Closed-walk bounds for the Γ-matrix Kitaev model on the pendant-spin prismatic pentagonal lattice, K = (3, 3, 3, 3, 2)

Spins 3/2, each with five anticommuting Hermitian matrices Γ that square to 1, sit on the infinite prismatic pentagonal lattice with one extra site hanging from every site. Its 2D cell has six sites (A, B1, B2, C1, C2, D), and B2(−1,0) is B2 shifted by (−1,0) cells. Each cell's eight bonds form five symmetry classes:
class 1, K₁ = 3: B1–B2, B1–B2(−1,0) (making chains)
class 2, K₂ = 3: A–B1, A–B2(0,−1) (making three-site paths)
class 3, K₃ = 3: A–A(1,0) (making chains)
class 4, K₄ = 3: B1–C1, B2–C2 (to the pendant sites, making dimers)
class 5, K₅ = 2: A–D (to the pendant sites, making dimers)
A site uses a different Γ for each of its bonds in H = Σ K ΓᵢΓⱼ. Bound the ground-state energy per site, e, without assuming a flux sector.

Bounds are rounded outwards (lower ones down, upper ones up). Gaps come from the printed bounds.

Kitaev's mapping turns H into free Majorana fermions with conserved bond signs uᵢⱼ = −uⱼᵢ = ±1. For the best signs, e = −⟨|ε|⟩/2, averaged over the eigenvalues ε of Mᵢⱼ = iKuᵢⱼ. Row sums show |ε| ≤ 14. The moments μₙ = ⟨εⁿ⟩ count closed walks, and odd loops cancel against their reverses. Let w₁, w₂, w₃, w₄ be the mean product of iu around these loops, from −1 (π flux) to 1:
w₁: A–B1–B2–A(0,1)–A(1,1)–B2(1,0)–B1(1,0)–A(1,0), two octagons a cell
w₂: A–B1–B2–B1(1,0)–B2(1,0)–B1(2,0)–A(2,0)–A(1,0), two octagons a cell
w₃: A–B1–B2–B1(1,0)–A(1,0)–B2(1,−1)–B1(1,−1)–B2(0,−1), one octagon a cell
w₄: A–B1–B2–A(0,1)–A(1,1)–A(2,1)–B2(2,0)–B1(2,0)–A(2,0)–A(1,0), two decagons a cell
With ΣK² = 40 at A, 36 at B1, 9 at C1 and 4 at D,
  μ₂ = 67/3
  μ₄ = 3787/3
  μ₆ = 264178/3
  μ₈ = 20202763/3 + 34992w₁ + 34992w₂ + 17496w₃
  μ₁₀ = 1630263202/3 + 9754020w₁ + 9579060w₂ + 4702050w₃ + 393660w₄
  μ₁₂ = 136267309576/3 + 1725070608w₁ + 1657938456w₂ + 795823056w₃ + 138883248w₄ + 27634932v
where −1 ≤ v ≤ 1 averages the 13 further loops a cell that 12 steps can trace.

Cauchy–Schwarz gives e ≥ −√μ₂/2 ≥ −2.3630. An even polynomial that touches t = |ε| from above at 5/2 and 17/2 uses more:
  4111025 + 859164t² − 11408t⁴ + 64t⁶ − 3620320t = (2t − 5)²(2t − 17)²(569 + 88t + 4t²) ≥ 0.
Averaging gives 3620320⟨|ε|⟩ ≤ 43602359/3 for any flux. So e ≥ −43602359/21721920 > −2.0073.

For a trial sector, take u = 1 along each bond as listed, but −1 on A(0,1)–B1(0,1), repeated by (2,0) and (1,−1). Then w₁ = −1, w₂ = −1, w₃ = −1 and w₄ = 1, and this sector has μ₄ = 3787/3 and μ₆ = 264178/3. Hölder's inequality gives e ≤ −√(μ₂³/μ₄)/2 ≤ −1.4852, and polynomials under |ε| of degree 8, 12, 16 and 60 give −1.6954, −1.7517, −1.7959 and −1.8732. An uncertified band sum is −1.8762.

Any even polynomial above |ε| on [0, 14] bounds e from below once every loop is given its worst flux. A linear program picks one of each degree, and Sturm's theorem checks it. The last two columns describe the uncertified optimum, and like the gap they use the loop relations.
degree | loop types | e ≥ | with loop relations | relative gap to −1.8732 | touches at t | w₁, w₂, w₃, w₄
2 | 0 | −2.3630 | −2.3630 | 26% | 4.7 | –
4 | 0 | −2.2382 | −2.2382 | 19% | 4.2, 14.0 | –
6 | 0 | −2.0067 | −2.0067 | 7.1% | 2.6, 8.5 | –
8 | 3 | −1.9916 | −1.9916 | 6.3% | 2.5, 8.3, 14.0 | −1, −1, −1
10 | 4 | −1.9327 | −1.9325 | 3.2% | 1.9, 6.4, 9.2 | 0.88, −0.76, −1, 1
12 | 9 | −1.9270 | −1.9264 | 2.8% | 1.8, 6.4, 9.2, 14.0 | 0.5, 0, 0, 1
14 | 31 | −1.9104 | −1.9087 | 1.9% | 1.6, 5.3, 7.9, 9.8 | 0, 1, 1, 1
16 | 82 | −1.9084 | −1.9059 | 1.7% | 1.6, 5.1, 7.7, 9.7, 14.0 | 0, 1, 1, 1
Two loops of type 1 merge into one of type 2, whose sign is minus their product. That relation requires 2w₁ + w₂ ≤ 1. Without the relations, the optimum at degree 16 has w₁ = 1 and w₂ = 1, which makes the left side 3.

The best lower bound is the table's entry for degree 16 with loop relations, from a separate polynomial that isn't printed. So −1.9059 ≤ e ≤ −1.8732. The 0.0327 between the bounds is too wide for this energy argument to fix the sign of w₁, w₂ or w₃. Only w₁, w₂ and w₃ were tested in this way.